A spin-1 Coulomb problem with Rashba coupling, in an in-plane Zeeman field

In effective atomic units, H = ½p² + 1.5(S_xp_y − S_yp_x) − 2S_x − 1/r, with spin-1 matrices S. Enclose E, the lowest level with odd parity under x → −x combined with 2S_x² − 1, in the 2D continuum.

Bounds are rounded outwards (lower ones down, upper ones up), and each ε up to which W ≥ 0 is proved is rounded down. Gaps and percentages come from the printed numbers.

Without the attraction, H₀ has the lowest band ½p² − √((1.5p_y − 2)² + (1.5p_x)²). At its minimum the spin lies along the field, and the energy is E₀ = −1.5²/2 − 2 = −3.125. Below, a label (m, spin) stands for its normalized projection on the mirror sector, so that m = 0 with +1 has the spinor (|+1⟩ − |−1⟩)/√2.

Absorbing the coupling into a matrix gauge field costs at most (2.25 + 2.25)/2, so the diamagnetic inequality gives E ≥ −2 − 2.25 − 2 = −6.25. Giving 0.285p² to the attraction puts its lowest level in this sector, n = 1/2, at −2/0.57. Then the band of H₀ − 0.285p² starts at −1.5²/0.86 − 2 = −397/86. Together, E ≥ −8.1251. From above, the trial function e^(−λr) with n, m, spin = 1/2, 0, +1 has ⟨H⟩ = 0.5λ² − 2λ, and λ = 2 gives E ≤ −2.

To prove E ≥ ε, show that H − ε has no negative eigenvalue. For a share t of the kinetic energy, write H − ε = [t(p² + λ²)/2 − 1/r] + W. The bracket is diagonal in the Sturmians, which are Coulomb functions with the common exponent λ and ⟨1/r⟩ = 1. Its entries are tλn − 1, with n = radial nodes + |m| + ½, so only the first few are negative. If W ≥ 0, then W ≥ WP(PWP)⁻¹PW for any projector P (Aronszajn), and with P on a few Sturmians that leaves a finite matrix. For one function φ, with w = ⟨s, Wφ⟩ on each Sturmian s, the determinant changes sign, so that one negative eigenvalue is lifted, if ⟨φ, Wφ⟩ + Σw²/(tλn − 1) < 0. Sturmians left out of a table have w = 0.

Take t = 0.32, λ = 3 and ε = −5.2. Then the band of H₀ − 0.16p² starts at −1.5²/1.36 − 2 = −497/136. That is at least ε + tλ²/2 = −3.76, so W ≥ 0. For the single Sturmian φ with n, m, spin = 1/2, 0, +1, which S_x annihilates,
  Wφ = [1.02/r + 0.7 + 1.5(S_xp_y − S_yp_x)]φ.
The table has each operator's element between s and φ at λ = 1. By scaling, w is their sum with the weights 0.7/3 ≈ 0.23333 and 1.5, plus 1.02 for s = φ.
s (n, m, spin) | overlap | S_xp_y − S_yp_x | w | tλn − 1 | w²/(tλn − 1)
1/2, 0, +1 | 1/2 | 0 | 1.137 | −0.52 | −2.486
3/2, 0, +1 | −1/2 | 0 | −0.1167 | 0.44 | 0.03095
3/2, 1, 0 | 0 | 1/2 | 0.7500 | 0.44 | 1.278
The last column and ⟨φ, Wφ⟩ = 1.137 add up to −0.040 < 0. That lifts the bracket's only negative entry, so E ≥ −5.2.

A mixture φ = Σ c·s does better, at t = 0.38, λ = 1.8 and ε = −4.62. Then the band of H₀ − 0.19p² starts at −1.5²/1.24 − 2 = −473/124. That covers ε + tλ²/2 = −4.0044. With ⟨X⟩ for ⟨s, Xφ⟩ at λ = 1.8,
  w = ⟨s, Wφ⟩ = 1.116·n·c + 3⟨1⟩ + 1.5⟨S_xp_y − S_yp_x⟩ − 2⟨S_x⟩.
s (n, m, spin) | c | ⟨1⟩ | ⟨S_xp_y − S_yp_x⟩ | ⟨S_x⟩ | w | tλn − 1 | w²/(tλn − 1)
1/2, 0, +1 | 20 | 4.444 | −2.000 | 0 | 21.49 | −0.658 | −701.9
3/2, 0, +1 | 4 | −2.22222 | 0 | 0 | 0.02934 | 0.026 | 0.033
3/2, 1, +1 | −1 | −0.8333 | 0 | −2.357 | 0.5401 | 0.026 | 11.22
3/2, 1, 0 | −4 | −3.3333 | 10.000 | −1.1785 | 0.6611 | 0.026 | 16.81
3/2, 1, −1 | −1 | −0.8333 | 0 | −2.357 | 0.5401 | 0.026 | 11.22
5/2, 0, +1 | 0 | −2.222 | 2.000 | 0 | −3.666 | 0.71 | 18.93
5/2, 1, +1 | 0 | 0.4811 | 0 | 1.361 | −1.279 | 0.71 | 2.3
5/2, 1, 0 | 0 | 1.9245 | 3.4641 | 0.68041 | 9.609 | 0.71 | 130.0
5/2, 1, −1 | 0 | 0.4811 | 0 | 1.361 | −1.279 | 0.71 | 2.3
5/2, 2, 0 | 0 | 0 | −1.225 | 0 | −1.838 | 0.71 | 4.758
5/2, 2, −1 | 0 | 0 | −4.899 | 0 | −7.349 | 0.71 | 76.07
Here Σ cw = 426.2 and the last column sums to −428.3. Their total is negative, so E ≥ −4.62.

Now P takes all Sturmians with n ≤ N. The upper bound is Rayleigh–Ritz's in the same shells, with its own λ, and both are checked in interval arithmetic.
N | functions | λ | t | lower | upper | gap/binding | seconds, given λ
1/2 | 1 | 2.8 | 0.35 | −5.2 | −2.0 | 4.8 | 0.009
3/2 | 5 | 2.4 | 0.27 | −4.42 | −3.18 | 1.9 | 0.009
5/2 | 12 | 2.4 | 0.2 | −3.99 | −3.65 | 0.51 | 0.01
9/2 | 35 | 2 | 0.198 | −3.803 | −3.7793 | 0.036 | 0.02
13/2 | 70 | 2 | 0.19 | −3.78880 | −3.78738 | 0.0021 | 0.02
19/2 | 145 | 2 | 0.19 | −3.787960 | −3.7879394 | 3.1e-5 | 0.03
27/2 | 287 | 2 | 0.19 | −3.787948380 | −3.787948308 | 1.1e-7 | 0.09
The binding energy obeys 0.662948308 ≤ E₀ − E ≤ 0.662948380, and relative gaps use its lower end. The earlier lower bounds fall short of the best upper one by 371% (diamagnetic inequality), 654% (shared kinetic energy), 213% (one-function projection) and 126% (mixture).

Perturbation theory from −2 adds −1.125 (|m| = 1) at second order. Its total, −3.125, is above the best upper bound by 100% of the binding energy.

Keeping only the lowest angular momenta, at N = 19/2 and the same λ, with t searched afresh:
max abs(m) | its weight in ψ at N = 27/2 (uncertified) | lower | upper
0 | 0.3172 | −5.2 | −2.0
1 | 0.3994 | −4.30 | −3.24
2 | 0.2147 | −3.96 | −3.692
3 | 0.0552 | −3.826 | −3.769
4 | 0.0111 | −3.7937 | −3.7846

At N = 19/2 and λ = 2, a small t leaves more Sturmians with tλn < 1, and a large t makes W ≥ 0 fail sooner:
t | 1/(tλ) | W ≥ 0 is proved up to ε = | lower
0.02 | 25.0 | −3.1880 | none found
0.05 | 10.0 | −3.2843 | −3.876
0.1 | 5.00 | −3.4500 | −3.788006
0.19 | 2.63 | −3.7689 | −3.787960
0.38 | 1.32 | −4.5746 | −4.575

The best Ritz function's moments (uncertified), with the first trial's in brackets, are ⟨1/r⟩ ≈ 2.35 (4.00), ⟨r⟩ ≈ 0.923 (0.500), ⟨S_xp_y − S_yp_x⟩ ≈ −1.85 (0) and ⟨S_x⟩ ≈ 0.613 (0).

Other levels, bounded the same way:
sector | level | lower | upper | level − E ≥ | ≤
even mirror parity | 1 | −5.42242 | −5.42241 | −1.63448 | −1.63446

Varying a factor on the coupling:
factor | E₀ | binding at least | at most
0.3 | −2.10125 | 0.30171 | 0.30172
0.7 | −2.55125 | 0.50576 | 0.50577
1 | −3.125 | 0.66294 | 0.66295
1.4 | −4.205 | 0.87105 | 0.87106